Weighted clusters for a compass–Γ-type model on the diamond-decorated tungsten carbide net, K = (1, 1), Γ = 0.2

Spins 1/2 with Pauli matrices σ = (X, Y, Z) sit on the infinite tungsten carbide net with every bond replaced by a bonded pair of sites, each joined to both its ends. Its 3D cell has 14 sites (A1, A2, B1 to B12), and B2(1,0,0) is B2 shifted by (1,0,0) cells. Each cell's 30 bonds form two symmetry classes:
class 1, K₁ = 1: x-bonds A1–B1, A1–B4, A1–B5, A1–B7, A1–B9, A1–B10, A2–B2(1,0,0), A2–B3(0,0,−1), A2–B6(1,0,−1), A2–B8(0,−1,−1), A2–B11, A2–B12(0,−1,0); y-bonds A1–B2, A1–B3, A1–B6, A1–B8, A1–B11, A1–B12, A2–B1(1,0,0), A2–B4(0,−1,0), A2–B5(1,0,−1), A2–B7(0,−1,−1), A2–B9(0,0,−1), A2–B10 (making a connected net)
class 2, K₂ = 1: z-bonds B1–B2, B3–B9, B4–B12, B5–B6, B7–B8, B10–B11 (making dimers)
H = Σ K σᵞᵢσᵞⱼ + Γ Σ (σᵅᵢσᵝⱼ + σᵝᵢσᵅⱼ) counts each bond once, with Γ = 0.2. Here γ is the bond's own axis, and α and β are the other two. Bound the ground-state energy per site, e.

Bounds are rounded outwards (lower ones down, upper ones up). Unless stated otherwise, gaps and percentages come from the printed numbers.

Let k₁, k₂ be the means of ⟨σᵞσᵞ⟩ over each class and g₁, g₂ those of ⟨σᵅσᵝ + σᵝσᵅ⟩ over each class. Then e = (12/7)k₁ + (3/7)k₂ + (12/35)g₁ + (3/35)g₂. A symmetry that permutes the bonds' axes permutes X, Y and Z with them, by a rotation that includes time reversal if the permutation is odd. One bond is diagonal in Bell states, with levels −1, −1, 0.6, 1.4. Term by term, e ≥ −(15/7) × 1 > −2.1429.

Any state bounds e from above. These repeat a unit along the given cell vectors, perhaps with commuting or disjoint gates on top, so that interval arithmetic can evaluate them on the infinite lattice.
optimized unit | repeated by | e ≤
14 unentangled spins | (1,0,0) (0,1,0) (0,0,1) | −1.0403
14 spins with 30 commuting gates exp(−iθSᶻSᶻ), one a bond, in local axes | (1,0,0) (0,1,0) (0,0,1) | −1.1074
one 15-site and one 13-site cluster | (1,1,−1) (1,0,0) (0,1,1) | −1.1000
one 14-site cluster joined by two 4-site gates | (1,0,0) (0,1,0) (0,0,1) | −1.1074

For Anderson's cluster bound, spread one cell's total couplings, 24 for k₁, 6 for k₂, 4.8 for g₁ and 1.2 for g₂, over the matching terms in a cluster, to make an operator W. Averaged over its symmetry copies, ⟨W⟩ = 14e in the ground state, so e ≥ λ/14 for its lowest eigenvalue λ. The weights can be tuned, and other terms added with weights that cancel over equivalent places, since neither changes that average. These are five of 35 clusters tried with tuned weights, each the best trade-off of bound and simplicity in its size range, except II, picked as a weaker contrast:
I, B1 with its three neighbours and one further site: B1, A1, B2, A2(−1,0,0), B6(0,0,−1)
II, a triangle with two of its eleven neighbours: A1, B1, B2, B5, B6
III, a triangle with three of its eleven neighbours and one further site: A1, B1, B2, A2(−1,0,0), B5, B6, A2(−1,0,1)
IV, a class-2 bond with its two neighbours and four further sites: B1, B2, A1, A2(−1,0,0), B5, B6, B5(0,0,−1), B6(0,0,−1)
V, a class-2 bond with its two neighbours and six further sites: B1, B2, A1, A2(−1,0,0), B5, B6, B5(0,0,−1), B6(0,0,−1), A1(0,0,−1), A2(−1,0,1)

The table has certified lower bounds on e, with the number of free weights in brackets. The gap is from a row's best bound to the best trial state's energy, relative to that energy's magnitude, 1.1074.
cluster | sites | bonds by class | equal weights | tuned weights | added pair terms | added four-site terms | gap | seconds
I | 5 | 5+1 | −1.3257 | −1.2680 (8) | −1.2586 (56) | −1.2377 (113) | 12% | 0.6
II | 5 | 4+2 | −1.3909 | none free | −1.3037 (2) | none free | 18% | <0.1
III | 7 | 8+2 | −1.2172 | −1.2069 (2) | −1.2006 (13) | −1.1994 (31) | 8.3% | 2
IV | 8 | 8+3 | −1.2806 | −1.2287 (4) | −1.2087 (23) | not run | 9.1% | 1
V | 10 | 12+3 | −1.2056 | −1.1954 (6) | −1.1880 (48) | not run | 7.3% | 8
On V, tuned weights close 10% of the gap from −1.2056 and added pair terms 7.5%. The 7 sites of III beat the 8 of IV by 0.0093.

Number the sites of V from 1 to 10. Each row's terms share its weight evenly.
for | terms | equal weight | mean in a ground state of that W | tuned weight
k₁ | 1–3, 1–4, 2–3, 2–4 | 8 | −0.507 | 12.6
k₁ | 3–5, 3–6, 4–7, 4–8 | 8 | −0.555 | 7.1
k₁ | 5–10, 6–10, 7–9, 8–9 | 8 | −0.600 | 4.3
k₂ | 1–2 | 2 | −0.442 | 3.3
k₂ | 5–6, 7–8 | 4 | −0.398 | 2.7
g₁ | 1–3, 1–4, 2–3, 2–4 | 1.6 | −0.196 | 2.6
g₁ | 3–5, 3–6, 4–7, 4–8 | 1.6 | −0.151 | 1.2
g₁ | 5–10, 6–10, 7–9, 8–9 | 1.6 | −0.149 | 1
g₂ | 1–2 | 0.4 | −0.297 | 0.7
g₂ | 5–6, 7–8 | 0.8 | −0.240 | 0.5
Equal weights let k₁ be −0.600 on 5–10 but −0.507 on the equivalent 1–3. Tuning gives these two terms the weights 1.1 and 3.2, and both means become −0.542 in a mixture of the tuned W's lowest states. With these rounded weights, interval Cholesky factorization proves W ≥ −16.7358, so e ≥ −1.1955. The table's −1.1954 comes from a separate certificate, with the weights tuned to seven decimals.

That optimum still tells apart operators that the lattice makes equivalent. Added terms equalize the sets (a), (b) and (c) in turn, each the best of up to four tried, using six of the 42 further free weights.
set | added terms | mean just before its turn | weight
(a) | X₂X₃, X₁X₄, Y₁Y₃, Y₂Y₄ | 0.079 | −0.1
(a) | X₃X₆, X₄X₇, Y₃Y₅, Y₄Y₈ | 0.416 | −0.1
(a) | X₈X₉, X₅X₁₀, Y₇Y₉, Y₆Y₁₀ | 0.557 | 0.2
(b) | X₁Y₃, X₂Y₄, Y₂X₃, Y₁X₄ | 0.175 | −1.2
(b) | X₃Y₆, X₄Y₇, Y₃X₅, Y₄X₈ | 0.209 | 1
(b) | X₆Y₁₀, X₇Y₉, Y₈X₉, Y₅X₁₀ | 0.132 | 0.2
(c) | X₁Z₂, Z₁X₂, Y₁Z₂, Z₁Y₂ | 0.167 | 0
(c) | X₅Z₆, Z₇X₈, Z₅Y₆, Y₇Z₈ | 0.182 | 0.4
(c) | Z₅X₆, X₇Z₈, Y₅Z₆, Z₇Y₈ | 0.142 | −0.4
The ten earlier weights are now 12.4, 7.9, 3.7, 3.1, 2.9, 2.5, 1.8, 0.5, 0.1, 1.1. With this rounding, W ≥ −16.6749, so e ≥ −1.1911, a gain of 0.0044. With unrounded weights, the three steps bring 73%, 16% and 11% of the gain. The table's −1.1880 comes from a separate certificate, with all 48 free weights tuned to seven decimals.

The best lower bound is the table's entry for V with added pair terms, whose certificate isn't printed. So −1.1880 ≤ e ≤ −1.1074, which is 0.0671 to 0.1477 below the unentangled state's −1.0403. Diagonalizing 14 sites with periods (1,0,0) (0,1,0) (0,0,1) gives an uncertified −1.1236.
uncertified mean | optimum of cluster V | best trial state | difference × coefficient in e
k₁ | −0.5402 | −0.4423 | 0.1678
k₂ | −0.4199 | −0.4777 | −0.0248
g₁ | −0.1698 | −0.2968 | −0.0435
g₂ | −0.2777 | −0.4985 | −0.0189
The last column adds up to 0.0806, which is cluster V's gap.

Retuning cluster III, without added terms, at other values of Γ gives these bounds, beside its uncertified means:
Γ | e ≥ | k₁ | k₂ | g₁ | g₂
−0.4 | −1.2998 | −0.53 | −0.23 | 0.28 | 0.55
−0.2 | −1.1945 | −0.57 | −0.36 | 0.13 | 0.27
0 | −1.1604 | −0.58 | −0.40 | 0.00 | −0.0003
0.4 | −1.3216 | −0.48 | −0.47 | −0.32 | −0.39
0.6 | −1.4921 | −0.40 | −0.55 | −0.46 | −0.41
1 | −1.9197 | −0.29 | −0.64 | −0.58 | −0.35
Used as a trial state at another Γ, the original ground state has energy e + ((12/7)g₁ + (3/7)g₂)(Γ − 0.2), which can't be below that row's bound. Since e ≤ −1.1074, Γ = 0.6 gives (12/7)g₁ + (3/7)g₂ ≥ (−1.4921 + 1.1074)/0.4 ≥ −0.962 and Γ = −0.2 gives (12/7)g₁ + (3/7)g₂ ≤ (−1.1945 + 1.1074)/(−0.4) ≤ 0.218.